13 repelling beads joined by 24 springs

Classical beads a to m move in a plane. Each of the springs ab, ai, aj, am, bc, bi, cd, ce, ck, de, dk, dm, ef, fg, fh, fl, gh, gl, gm, hi, ij, jk, jl, kl has the energy r²/2, and each of the 78 pairs of beads adds 1/r, r being their distance. Springs can cross. Enclose the lowest energy E₀.

Bounds are rounded outwards (lower ones down, upper ones up), the best c down, and energies in other dimensions up. Unless stated otherwise, gaps come from the printed bounds.

For any w > 0, 1/r ≥ m(w) − wr²/2 with m = (3/2)w^(1/3), and equality at w = 1/r³. Giving each pair a weight w leaves Σ m(w) plus a quadratic form in the positions, with the matrix Ω = L − L(w), where L is the springs' graph Laplacian and L(w) that of the weights. So Ω ⪰ 0 proves E₀ ≥ Σ m(w).

Equal weights. The degrees are 4, 3, 4, 4, 3, 4, 4, 3, 4, 4, 4, 4, 3, and det(λ − L) = λ(λ² − 8λ + 13)²(λ⁴ − 16λ³ + 90λ² − 205λ + 151)². Its lowest nonzero root, 1.4094, must cover the eigenvalue 13w of L(w), so w = 0.1084 (rounded down) and E₀ ≥ 55.78.

Paths. There are 24, 42, 12 pairs at graph distances D = 1, 2, 3. Try w = c/D³. By Cauchy–Schwarz a pair's r² is at most D times the sum of r² along a shortest path, so it loads each spring there by c/D², shared equally among such paths. The loads, divided by c, are
bc ef hi: 1 + 5/4 + (8/3)/9 = 2.5463
am dm gm: 1 + 5/4 + (5/3)/9 = 2.4352
jk jl kl: 1 + 4/4 + (4/3)/9 = 2.1481
ck fl ij: 1 + (7/2)/4 + 1/9 = 1.9861
aj dk gl: 1 + (7/2)/4 + (2/3)/9 = 1.9491
bi ce fh: 1 + (5/2)/4 + (8/3)/9 = 1.9213
ab de gh: 1 + (5/2)/4 + (4/3)/9 = 1.7731
ai cd fg: 1 + 2/4 + (2/3)/9 = 1.5741
Loads up to 1 keep Ω ⪰ 0, so c ≈ 0.3927. The unrounded c gives m ≈ 1.0985, 0.5492, 0.3662 and E₀ ≥ 53.82. Testing Ω directly allows c = 0.5629, for 60.68.

Free weights. E is convex in the Gram matrix of the beads, so its minimum in 12 dimensions is easy to find, and its unrounded distances give the best w, here rounded down.
pairs | D | r | w | m | r in 2D
ab de gh | 1 | 1.202 | 0.576 | 1.2481 | 0.92–1.04
ai cd fg | 1 | 1.092 | 0.768 | 1.3737 | 0.87–0.97
aj dk gl | 1 | 1.272 | 0.485 | 1.1785 | 0.86–1.17
am dm gm | 1 | 1.496 | 0.298 | 1.0019 | 1.29–1.94
bc ef hi | 1 | 1.575 | 0.255 | 0.9512 | 1.74–1.89
bi ce fh | 1 | 1.318 | 0.437 | 1.1383 | 1.79–1.86
ck fl ij | 1 | 1.287 | 0.469 | 1.1654 | 0.93–1.11
jk jl kl | 1 | 1.330 | 0.424 | 1.1269 | 1.10–1.54
ac df gi | 2 | 2.128 | 0.103 | 0.7031 | 2.01–2.62
ad ag dg | 2 | 2.235 | 0.0896 | 0.6712 | 2.48–2.93
ah bd eg | 2 | 2.236 | 0.0894 | 0.6707 | 2.40–2.57
ak dl gj | 2 | 2.012 | 0.122 | 0.7440 | 1.33–2.21
al dj gk | 2 | 2.221 | 0.0912 | 0.6752 | 1.90–2.47
be bh eh | 2 | 2.553 | 0.0601 | 0.5876 | 3.29–3.31
bj ek hl | 2 | 1.762 | 0.182 | 0.8501 | 1.19–1.76
bk el hj | 2 | 2.074 | 0.112 | 0.7230 | 1.57–2.14
bm em hm | 2 | 2.200 | 0.0939 | 0.6818 | 1.30–2.44
cf ci fi | 2 | 2.340 | 0.078 | 0.6409 | 2.93–3.05
cj fk il | 2 | 2.085 | 0.11 | 0.7187 | 1.93–2.27
cl fj ik | 2 | 2.250 | 0.0877 | 0.6664 | 2.09–2.51
cm fm im | 2 | 2.113 | 0.105 | 0.7077 | 1.28–2.39
jm km lm | 2 | 1.931 | 0.138 | 0.7751 | 0.93–1.46
ae bg dh | 3 | 2.833 | 0.0439 | 0.5292 | 3.06–3.62
af cg di | 3 | 2.687 | 0.0515 | 0.5581 | 2.95–3.39
bf ch ei | 3 | 2.837 | 0.0438 | 0.5287 | 3.60–3.66
bl ej hk | 3 | 2.634 | 0.0547 | 0.5694 | 2.59–2.73
Ω has the diagonal 1.193, 0.992, 1.414, 1.193, 0.992, 1.414, 1.193, 0.992, 1.414, 1.3, 1.3, 1.3, 1.095, and exact elimination finds only the positive pivots 1.19, 0.841, 0.809, 1.15, 0.431, 0.476, 1.08, 0.340, 0.01, 0.02, 0.02, 0.007. So E₀ ≥ 63.55. Weights of 14 digits (0.01 s) give 63.60, and with the best of 150 descents in 2D,
63.60 ≤ E₀ ≤ 67.49.

Relative to the upper bound, the gap is 17% with equal weights, 20% with paths, 10% with the best c and 5.8% with free weights. The relaxed optimum spans 4 dimensions (numerically), with Σx² = 9.38, 9.38, 3.40, 3.16 along its principal axes. The trial has Σx² = 15.6, 14.1. Of the gap, from unrounded values, 7.6% is the quadratic form Ω, and the tangents lose 92.4%, led by the rows of jm (19.7%), bi (10.8%) and aj (6.5%). The best energies found in 1D (93.55) and in 3D (64.40) obey the same bound.